Testing the harmonic approximation for a quadratic-plus-octic potential on the line

(a) A particle on the line has H = −d²/dx² + V with V = 2x⁸ + 4x² (ħ²/2m = 1). E₀ is its lowest energy among odd states. Let C be the estimate of E₀ from the harmonic approximation at the minimum of V. Prove or refute the claim E₀ ≥ C.
(b) As in (a), with V = 4x⁸ + 4x².
(c) As in (a), with V = 9x⁸ + 4x².

Bounds are rounded outwards (lower ones down, upper ones up). Gaps and percentages come from the rounded numbers as printed.

(a) Writing ψ = xf(|x|) makes f a radial function in 3 dimensions, with ∇²f = f″ + 2f′/x and weight x². Below, x stands for |x|.

V is least at x = 0, where V ≈ 4x², a 3-dimensional oscillator. So C = 3·2 = 6.

For real W(x), integrating ‖f′ + Wf‖² by parts gives H = A†A + U, with A = d/dx + W and U = V + div W − W², where div W = W′ + 2W/x (it is enough to treat f that vanish near x = 0). As A†A ≥ 0, E₀ ≥ inf U, and a number lies under U if the difference can be written with no negative term. With W = ax, U = 2x⁸ + (4 − a²)x² + 3a, and inf U is largest near a = 2.43. For W = 5x/2,
  div W = 15/2 and W² = 25x²/4
  U = 2x⁸ − 9x²/4 + 15/2
  U − 51/8 = 2x⁸ − 9x²/4 + 9/8 = (x² − 2/3)²(2x⁴ + 8x²/3 + 179/72) + (13/72)(x² − 1/3)² ≥ 0
so E₀ ≥ 51/8 > 6.37. That exceeds C, so the claim is true here.

Upper bound. The mean energy of any trial state is at least E₀. The state f = e^(−ax²/2) has ⟨xⁿ⁺²⟩/⟨xⁿ⟩ = (n + 3)/(2a), and kinetic energy 3a/2. So ⟨H⟩ = 3a/2 + 945/(8a⁴) + 6/a, which has a minimum near a = 3.43, and a = 7/2 gives E₀ ≤ 21/4 + 270/343 + 12/7 = 10635/1372 < 7.76.

A more flexible state does better. Take f = (1 + 5x²/3)φ with φ = e^(−5x²/2), so that f′/φ = −25x³/3 − 5x/3. Averaging over the normalized φ², ⟨xⁿ⁺²⟩/⟨xⁿ⟩ = (n + 3)/10, so ⟨x²⟩ = 3/10, ⟨x⁴⟩ = 3/20, ⟨x⁶⟩ = 21/200, ⟨x⁸⟩ = 189/2000, ⟨x¹⁰⟩ = 2079/20000 and ⟨x¹²⟩ = 27027/200000. Then
  norm = ⟨25x⁴/9 + 10x²/3 + 1⟩ = 5/12 + 1 + 1 = 29/12
  kinetic = ⟨625x⁶/9 + 250x⁴/9 + 25x²/9⟩ = 175/24 + 25/6 + 5/6 = 295/24
  potential = ⟨50x¹²/9 + 20x¹⁰/3 + 2x⁸ + 100x⁶/9 + 40x⁴/3 + 4x²⟩ = 3003/4000 + 693/1000 + 189/1000 + 7/6 + 2 + 6/5 = 71993/12000
and E₀ ≤ (295/24 + 71993/12000)/(29/12) < 7.57.

So 6.37 ≤ E₀ ≤ 7.57, a gap of 16% of the height above the bottom of the well. Numerically (uncertified) E₀ ≈ 7.503. On the same scale the lower bound misses it by 15%, and the upper bounds 7.76 and 7.57 by 3.4% and 0.89%. C = 6 lies below the numerical E₀ by 20% of that scale.

(b) V is least at x = 0, where V ≈ 4x², a 3-dimensional oscillator. So C = 3·2 = 6.

With W = ax, U = 4x⁸ + (4 − a²)x² + 3a, and inf U is largest near a = 2.64. For W = 3x,
  div W = 9 and W² = 9x²
  U = 4x⁸ − 5x² + 9
  U − 129/20 = 4x⁸ − 5x² + 51/20 = 4(x⁴ − 9/20)² + (18/5)(x² − 25/36)² + 7/1800 ≥ 0
so E₀ ≥ 129/20 = 6.45. That exceeds C, so the claim is true here.

Upper bound. The state f = e^(−ax²/2) has ⟨xⁿ⁺²⟩/⟨xⁿ⟩ = (n + 3)/(2a), and kinetic energy 3a/2. So ⟨H⟩ = 3a/2 + 945/(4a⁴) + 6/a, which has a minimum near a = 3.86, and a = 4 gives E₀ ≤ 6 + 945/1024 + 3/2 = 8625/1024 < 8.423.

A more flexible state does better. Take f = (1 + 11x²/6)φ with φ = e^(−11x²/4), so that f′/φ = −121x³/12 − 11x/6. Averaging over the normalized φ², ⟨xⁿ⁺²⟩/⟨xⁿ⟩ = (n + 3)/11, so ⟨x²⟩ = 3/11, ⟨x⁴⟩ = 15/121, ⟨x⁶⟩ = 105/1331, ⟨x⁸⟩ = 945/14641, ⟨x¹⁰⟩ = 945/14641 and ⟨x¹²⟩ = 12285/161051. Then
  norm = ⟨121x⁴/36 + 11x²/3 + 1⟩ = 5/12 + 1 + 1 = 29/12
  kinetic = ⟨14641x⁶/144 + 1331x⁴/36 + 121x²/36⟩ = 385/48 + 55/12 + 11/12 = 649/48
  potential = ⟨121x¹²/9 + 44x¹⁰/3 + 4x⁸ + 121x⁶/9 + 44x⁴/3 + 4x²⟩ = 1365/1331 + 1260/1331 + 3780/14641 + 35/33 + 20/11 + 12/11 = 272326/43923
and E₀ ≤ (649/48 + 272326/43923)/(29/12) < 8.161.

So 6.450 ≤ E₀ ≤ 8.161, a gap of 21% of the height above the bottom of the well. Numerically (uncertified) E₀ ≈ 8.0799. On the same scale the lower bound misses it by 20%, and the upper bounds 8.423 and 8.161 by 4.2% and 1.0%. C = 6 lies below the numerical E₀ by 26% of that scale.

(c) V is least at x = 0, where V ≈ 4x², a 3-dimensional oscillator. So C = 3·2 = 6.

With W = ax, U = 9x⁸ + (4 − a²)x² + 3a, and inf U is largest near a = 2.95. For W = 3x,
  div W = 9 and W² = 9x²
  U = 9x⁸ − 5x² + 9
  U − 7 = 9x⁸ − 5x² + 2 = (x² − 1/2)²(9x⁴ + 9x² + 23/4) + (x² − 3/4)² ≥ 0
so E₀ ≥ 7. That exceeds C, so the claim is true here.

Upper bound. The state f = e^(−ax²/2) has ⟨xⁿ⁺²⟩/⟨xⁿ⟩ = (n + 3)/(2a), and kinetic energy 3a/2. So ⟨H⟩ = 3a/2 + 8505/(16a⁴) + 6/a, which has a minimum near a = 4.46, and a = 5 gives E₀ ≤ 15/2 + 1701/2000 + 6/5 = 19101/2000 < 9.56.

A more flexible state does better. Take f = (1 + 2x²)φ with φ = e^(−3x²), so that f′/φ = −12x³ − 2x. Averaging over the normalized φ², ⟨xⁿ⁺²⟩/⟨xⁿ⟩ = (n + 3)/12, so ⟨x²⟩ = 1/4, ⟨x⁴⟩ = 5/48, ⟨x⁶⟩ = 35/576, ⟨x⁸⟩ = 35/768, ⟨x¹⁰⟩ = 385/9216 and ⟨x¹²⟩ = 5005/110592. Then
  norm = ⟨4x⁴ + 4x² + 1⟩ = 5/12 + 1 + 1 = 29/12
  kinetic = ⟨144x⁶ + 48x⁴ + 4x²⟩ = 35/4 + 5 + 1 = 59/4
  potential = ⟨36x¹² + 36x¹⁰ + 9x⁸ + 16x⁶ + 16x⁴ + 4x²⟩ = 5005/3072 + 385/256 + 105/256 + 35/36 + 5/3 + 1 = 66191/9216
and E₀ ≤ (59/4 + 66191/9216)/(29/12) < 9.08.

So 7.00 ≤ E₀ ≤ 9.08, a gap of 23% of the height above the bottom of the well. Numerically (uncertified) E₀ ≈ 8.937. On the same scale the lower bound misses it by 22%, and the upper bounds 9.56 and 9.08 by 7.0% and 1.6%. C = 6 lies below the numerical E₀ by 33% of that scale.